Two-dimensional BHe⁶⁺ at a bond length of 0.4, odd in x: bounding the mean of (2z² − x²)/2 from both sides by a moment bootstrap

An electron moves in the xz plane around two fixed nuclei on the z axis: A, of charge 5, at z = −0.2, and B, of charge 2, at z = 0.2. The boron nucleus is A, not B. The electron's distances are a from A and b from B. E is the lowest level that is odd in x. In atomic units, without the constant Coulomb energy between A and B,
  H = −∇²/2 + V, with V = −5/a − 2/b.
Take it as known from a trial state that E ≤ −9.28853. The trial state's other means are not bounds, however. The task is to bound the mean of (2z² − x²)/2 in the exact state, without a basis set.

Use the elliptic coordinates λ = 5(a + b)/2 and μ = 5(a − b)/2, and let p = λ² − μ², so that λ ≥ 1, −1 ≤ μ ≤ 1 and V = 15μ/p − 35λ/p. The lowest state is unique and has no nodes beyond those that its symmetry forces, so it is χ times a function of λ and μ, where χ = x. As ∇²χ = 0, ∇²(χf) = χΔf, where Δf = ∇²f + 2∇χ·∇f/χ. Then
  |∇λ|² = 25(λ² − 1)/p, |∇μ|² = 25(1 − μ²)/p, ∇λ·∇μ = 0, Δλ = 75λ/p, Δμ = −75μ/p.
The quantity to bound is the mean of O = 1/50 − λ²/50 − μ²/50 + 3λ²μ²/50. In the trial state, which comes from a large variational calculation, this mean is about −0.0179 (computed).

Let ψ be the lowest state, ⟨X⟩ the mean of X with weight |ψ|², and g = ∇ ln(ψ/χ). For any function f, ⟨f(H − E)⟩ = 0, which after integrating by parts reads
  ⟨f|g|²/2 + f(V − E) − Δf/4⟩ = 0.
For any vector field Y, integrating by parts gives
  ⟨Y·g + div Y/2⟩ = 0,
where div includes the weight |χ|², so that div(h∇v) = ∇h·∇v + hΔv. Here Y and ∇f must stay bounded near the charges, have no jumps, and grow at most like a power, so that no boundary term is left. The bootstrap keeps a few of these identities, forgets that they come from a wave function, and allows any probability distribution of the configuration and of g that satisfies them. The bound is the most extreme mean of any allowed distribution. An identity that this distribution already satisfies can't improve it alone. One that it violates may not either, if other distributions tie with it. To prove a bound, add the identities with multipliers, so that f and Y become sums. Completing the square in g gives
  ⟨f(V − E) − Δf/4 + div Y/2 − |Y|²/(2f)⟩ ≤ 0, provided that f ≥ 0.
As f ≥ 0, this stays true with E raised to −9.28853. Call the function in these brackets U. Then if O + U ≥ C everywhere, ⟨O⟩ ≥ C, and if O − U ≤ C everywhere, ⟨O⟩ ≤ C. “Proved” means that this was verified rigorously for all configurations by Bernstein subdivision. Proved bounds are rounded outwards. Limits are for ε → 0⁺, and a vanishing probability can still add to a mean that is large there. The distributions are rounded, so they meet even the kept identities only to within about 3% of their terms.

Each round scans a list of 26 simple identities (27 for the upper bound) for single additions, taking each f with its matching Y. It also looks for groups, by adding all the identities up to some degree and, if they gain, dropping the least useful in turn. It sets aside additions that gain too little, are numerically doubtful, or would bring more than 6 new identities or 14 in all. Of the rest it keeps the one with the largest estimate of ln(old gap/new gap)/(n + 1), even if another has a better bound. Here n is the number of identities added, and the gap is to the trial state's mean of O. Any other additions shown are picked afterwards, and only if their bounds are worse and don't nearly tie. The tests on the distributions also come afterwards, and play no part in the choice.

First the lower bound. Start with (1) and (2):
  (1) f = 1: ⟨|g|²⟩/2 + 15⟨μ/p⟩ − 35⟨λ/p⟩ − E = 0.
  (2) Y = ∇λ: ⟨∇λ·g⟩ + 75⟨λ/p⟩/2 = 0.
No bound is found with these alone, so the search first adds (3) and (4):
  (3) f = λ³: ⟨λ³|g|²⟩/2 + 75⟨λ/p⟩/2 − 375⟨λ³/p⟩/4 − 35⟨λ⁴/p⟩ + 15⟨λ³μ/p⟩ − E⟨λ³⟩ = 0.
  (4) Y = λ³∇λ: ⟨λ³∇λ·g⟩ + 75⟨λ⁴/p⟩ − 75⟨λ²/p⟩/2 = 0.
With f = 0.0013λ³ − 0.0005 and Y = (0.002 + 0.0011λ³)∇λ, ⟨O⟩ ≥ −0.192 is proved.

Round 1. Some of the candidate identities:
  (5) f = μ: ⟨μ|g|²⟩/2 + 75⟨μ/p⟩/4 − 35⟨λμ/p⟩ + 15⟨μ²/p⟩ − E⟨μ⟩ = 0.
  (6) Y = μ∇λ: ⟨μ∇λ·g⟩ + 75⟨λμ/p⟩/2 = 0.
  (7) Y = ∇μ: ⟨∇μ·g⟩ − 75⟨μ/p⟩/2 = 0.
  (8) Y = μ∇μ: ⟨μ∇μ·g⟩ + 25⟨1/p⟩/2 − 50⟨μ²/p⟩ = 0.
  (9) f = μ²: ⟨μ²|g|²⟩/2 − 25⟨1/p⟩/2 + 50⟨μ²/p⟩ − 35⟨λμ²/p⟩ + 15⟨μ³/p⟩ − E⟨μ²⟩ = 0.
  (10) f = λ: ⟨λ|g|²⟩/2 − 75⟨λ/p⟩/4 − 35⟨λ²/p⟩ + 15⟨λμ/p⟩ − E⟨λ⟩ = 0.
  (11) Y = λ∇λ: ⟨λ∇λ·g⟩ + 50⟨λ²/p⟩ − 25⟨1/p⟩/2 = 0.
  (12) Y = μ²∇μ: ⟨μ²∇μ·g⟩ + 25⟨μ/p⟩ − 125⟨μ³/p⟩/2 = 0.
Adding identities to those kept so far would give (computed):
  (5) and (6): ⟨O⟩ ≥ −0.183
  (7): ⟨O⟩ ≥ −0.187
  (10) and (11): ⟨O⟩ ≥ −0.177
  (7), (8), (9) and (12): ⟨O⟩ ≥ −0.094
  (6): ⟨O⟩ ≥ −0.187
Keep (7), (8), (9) and (12). Leaving one of them out would give, for example (computed):
  (7), (8) and (9) alone: ⟨O⟩ ≥ −0.124
  (7), (8) and (12) alone: ⟨O⟩ ≥ −0.148
With f = 0.17 − 0.042μ² + 0.00072λ³ and Y = (0.13 + 0.0006λ³)∇λ + (0.07 − 0.045μ − 0.017μ²)∇μ, ⟨O⟩ ≥ −0.097 is proved.
The allowed distribution with the smallest ⟨O⟩ is about this one (computed), which no wave function has:
  probability 0.655 at λ = 2.06, μ = −0.18 (0.38 from A), with g = −0.773∇λ − 0.443∇μ
  probability 0.16 at λ = 5.35, μ = −0.02 (1.1 from A), with g = −0.792∇λ − 0.253∇μ
  probability 0.13 at λ = 2.16, μ = −1 (on the axis, 0.23 from A), with g = −1.01∇λ − 0.725∇μ
  probability 0.055 at λ = 2, μ = 1 (on the axis, 0.20 from B), with g = −1.01∇λ − 0.06∇μ

Round 2. Some of the candidate identities, tested on this distribution with E = −9.28853:
  (13) Y = μ²∇λ: ⟨μ²∇λ·g⟩ + 75⟨λμ²/p⟩/2 = 0.
    Here the left side is −4.99 + 4.64 ≈ −0.35.
  (14) f = λμ: ⟨λμ|g|²⟩/2 + 15⟨λμ²/p⟩ − 35⟨λ²μ/p⟩ − E⟨λμ⟩ = 0.
    Here the left side is −3.84 + 1.85 + 7.49 − 4.00 ≈ 1.50.
  (15) Y = λμ∇λ: ⟨λμ∇λ·g⟩ + 50⟨λ²μ/p⟩ − 25⟨μ/p⟩/2 = 0.
    Here the left side is 8.3 − 10.7 + 0.6 ≈ −1.8.
  (16) Y = λ∇μ: ⟨λ∇μ·g⟩ − 75⟨λμ/p⟩/2 = 0.
    Here the left side is −3.62 + 3.68 ≈ 0.06.
  (11) as above.
    Here the left side is −46.3 + 52.9 − 2.7 ≈ 3.9.
  (17) Y = λμ²∇λ: ⟨λμ²∇λ·g⟩ + 50⟨λ²μ²/p⟩ − 25⟨μ²/p⟩/2 = 0.
    Here the left side is −10.5 + 13.0 − 0.7 ≈ 1.8.
Adding identities to those kept so far would give (computed):
  (13): ⟨O⟩ ≥ −0.093
  (14) and (15): ⟨O⟩ ≥ −0.090
  (16): no gain (meaning under about 1% of what is left to gain)
  (11): ⟨O⟩ ≥ −0.083
  (17): ⟨O⟩ ≥ −0.075
Keep (17). With f = 0.3324 − 0.026μ² + 0.000432λ³ and Y = (0.26 + 0.0003λ³ + 0.013λμ²)∇λ + (0.133 − 0.04μ − 0.01μ²)∇μ, ⟨O⟩ ≥ −0.078 is proved.
The allowed distribution with the smallest ⟨O⟩ is about this one (computed), which no wave function has:
  probability 0.7 at λ = 2.11, μ = −0.17 (0.39 from A), with g = −0.785∇λ − 0.416∇μ
  probability 0.18 at λ = 2.66, μ = −1 (on the axis, 0.33 from A), with g = −0.955∇λ − 0.518∇μ
  probability 0.12 at λ = 5.8, μ = 0 (in the midplane), with g = −0.764∇λ − 0.319∇μ
  probability 0.038ε at λ = 1 + ε, μ = 1 (at B), with g = −0.891∇λ − 0.271∇μ
  probability 0.015ε at λ = 1, μ = ε − 1 (at A), with g = −0.891∇λ − 0.531∇μ

Round 3. Some of the candidate identities, tested on this distribution with E = −9.28853:
  (5) as above.
    Here the left side is −2.82 − 0.84 + 4.34 + 0.91 − 2.78 ≈ −1.19.
  (6) as above.
    Here the left side is 6.12 − 4.65 ≈ 1.47.
  (11) as above.
    Here the left side is −47.0 + 53.0 − 2.7 ≈ 3.3.
  (10) as above.
    Here the left side is 20.0 − 8.6 − 37.1 − 1.9 + 24.6 ≈ −3.0.
Adding identities to those kept so far would give (computed):
  (5) and (6): ⟨O⟩ ≥ −0.073
  (11): ⟨O⟩ ≥ −0.064
  (10): ⟨O⟩ ≥ −0.061
Keep (10). With f = 0.5842 − 0.013λ − 0.034μ² + 0.001367λ³ and Y = (0.4424 + 0.0011λ³ + 0.01λμ²)∇λ + (0.235 − 0.08μ − 0.02μ²)∇μ, ⟨O⟩ ≥ −0.062 is proved.
One more round was tried, but did not end in a better proved bound.

Now the upper bound. Start with (1) and (2).
No bound is found with these alone, so the search first adds (18) and (19):
  (18) f = λ²: ⟨λ²|g|²⟩/2 + 25⟨1/p⟩/2 − 50⟨λ²/p⟩ − 35⟨λ³/p⟩ + 15⟨λ²μ/p⟩ − E⟨λ²⟩ = 0.
  (19) Y = λ²∇λ: ⟨λ²∇λ·g⟩ + 125⟨λ³/p⟩/2 − 25⟨λ/p⟩ = 0.
With f = 0.0075λ² − 0.006 and Y = (0.008 + 0.004λ²)∇λ, ⟨O⟩ ≤ 0.62 is proved.
The allowed distribution with the largest ⟨O⟩ is about this one (computed), which no wave function has:
  probability 0.74 at λ = 4.46, μ = −1 (on the axis, 0.69 from A), with g = −0.612∇λ
  probability 0.26 at λ = 1.26, μ = −1 (on the axis, 0.052 from A), with g = −2.43∇λ

Round 1. Some of the candidate identities, tested on this distribution with E = −9.28853:
  (11) as above.
    Here the left side is −70.4 + 74.1 − 6.0 ≈ −2.3.
  (7) as above.
    Here the left side is 0 + 18.1 ≈ 18.1.
  (5) as above.
    Here the left side is −22.7 − 9.0 + 25.6 + 7.2 − 9.3 ≈ −8.2.
  (6) as above.
    Here the left side is 27.1 − 27.5 ≈ −0.4.
  (9) as above.
    Here the left side is 22.7 − 6.0 + 24.1 − 25.6 − 7.2 + 9.3 ≈ 17.3.
  (13) as above.
    Here the left side is −27.1 + 27.5 ≈ 0.4.
  (20) Y = λ²μ∇μ: ⟨λ²μ∇μ·g⟩ + 25⟨λ²/p⟩/2 − 50⟨λ²μ²/p⟩ = 0.
    Here the left side is 0 + 18.5 − 74.1 ≈ −55.6.
Adding identities to those kept so far would give (computed):
  (11): no gain
  (7): ⟨O⟩ ≤ 0.58
  (5) and (6): ⟨O⟩ ≤ 0.60
  (9) and (13): ⟨O⟩ ≤ 0.39
  (20): ⟨O⟩ ≤ 0.28
Keep (20). With f = 0.007 + 0.0065λ² and Y = (0.02 + 0.003λ²)∇λ − 0.01λ²μ∇μ, ⟨O⟩ ≤ 0.28 is proved.

Round 2. Adding identities to those kept so far would give (computed):
  (11): ⟨O⟩ ≤ 0.228
  (8): ⟨O⟩ ≤ 0.263
  (7): ⟨O⟩ ≤ 0.235
  (16): ⟨O⟩ ≤ 0.221
  (7) and (11): ⟨O⟩ ≤ 0.186
Keep (7) and (11). With f = 0.0879 + 0.0066λ² and Y = (0.06 + 0.02λ + 0.001λ²)∇λ + (0.04 − 0.016λ²μ)∇μ, ⟨O⟩ ≤ 0.2 is proved.
The allowed distribution with the largest ⟨O⟩ is about this one (computed), which no wave function has:
  probability 0.813 at λ = 2.34, μ = −0.39 (0.39 from A), with g = −0.905∇λ − 0.598∇μ
  probability 0.16 at λ = 5.9, μ = −1 (on the axis, 0.98 from A), with g = −0.67∇λ − 1.88∇μ
  probability 0.027 at λ = 1, μ = −0.7 (between A and B, 0.060 from A), with g = −0.857∇λ − 0.542∇μ
  probability 0.084ε at λ = 1 + ε, μ = 1 (at B), with g = −0.857∇λ − 0.25∇μ

Round 3. Some of the candidate identities, tested on this distribution with E = −9.28853:
  (9) as above.
    Here the left side is 2.10 − 3.15 + 4.80 − 5.26 + 0.15 + 2.76 ≈ 1.40.
  (13) as above.
    Here the left side is −5.03 + 5.63 ≈ 0.60.
  (21) f = λμ²: ⟨λμ²|g|²⟩/2 − 25⟨λ/p⟩/2 + 125⟨λμ²/p⟩/4 − 35⟨λ²μ²/p⟩ + 15⟨λμ³/p⟩ − E⟨λμ²⟩ = 0.
    Here the left side is 8.0 − 6.0 + 4.7 − 12.6 − 0.4 + 11.6 ≈ 5.3.
  (3) as above.
    Here the left side is 282 + 18 − 283 − 364 − 26 + 402 ≈ 29.
  (4) as above.
    Here the left side is −749 + 781 − 41 ≈ −9.
  (6) as above.
    Here the left side is 8.71 − 6.09 ≈ 2.62.
  (8) as above.
    Here the left side is 1.01 + 3.15 − 4.80 ≈ −0.64.
Adding identities to those kept so far would give (computed):
  (3), (4), (9), (13) and (21): ⟨O⟩ ≤ 0.014
  (6): ⟨O⟩ ≤ 0.165
  (8): ⟨O⟩ ≤ 0.179
Keep (3), (4), (9), (13) and (21). Leaving one of them out would give, for example (computed):
  (3), (9), (13) and (21) alone: ⟨O⟩ ≤ 0.032
  (3), (4), (9) and (13) alone: ⟨O⟩ ≤ 0.161
With f = 0.2774 − 0.0154λ² − 0.04μ² + 0.00236λ³ + 0.038λμ² and Y = (0.1948 + 0.004λ − 0.011λ² + 0.055μ² + 0.002λ³)∇λ + (0.105 − 0.0095λ²μ)∇μ, ⟨O⟩ ≤ 0.016 is proved.

Round 4. Some of the candidate identities:
  (22) Y = λμ∇μ: ⟨λμ∇μ·g⟩ + 25⟨λ/p⟩/2 − 50⟨λμ²/p⟩ = 0.
Adding identities to those kept so far would give (computed):
  (6): ⟨O⟩ ≤ 0.006
  (22): ⟨O⟩ ≤ 0.013
  (16): ⟨O⟩ ≤ 0.009
Keep (6). With f = 0.2785 − 0.01133λ² − 0.038μ² + 0.002λ³ + 0.036λμ² and Y = (0.1966 + 0.008λ + 0.005μ − 0.0082λ² + 0.053μ² + 0.0017λ³)∇λ + (0.112 − 0.0101λ²μ)∇μ, ⟨O⟩ ≤ 0.008 is proved.

Together, −0.062 ≤ ⟨O⟩ ≤ 0.008.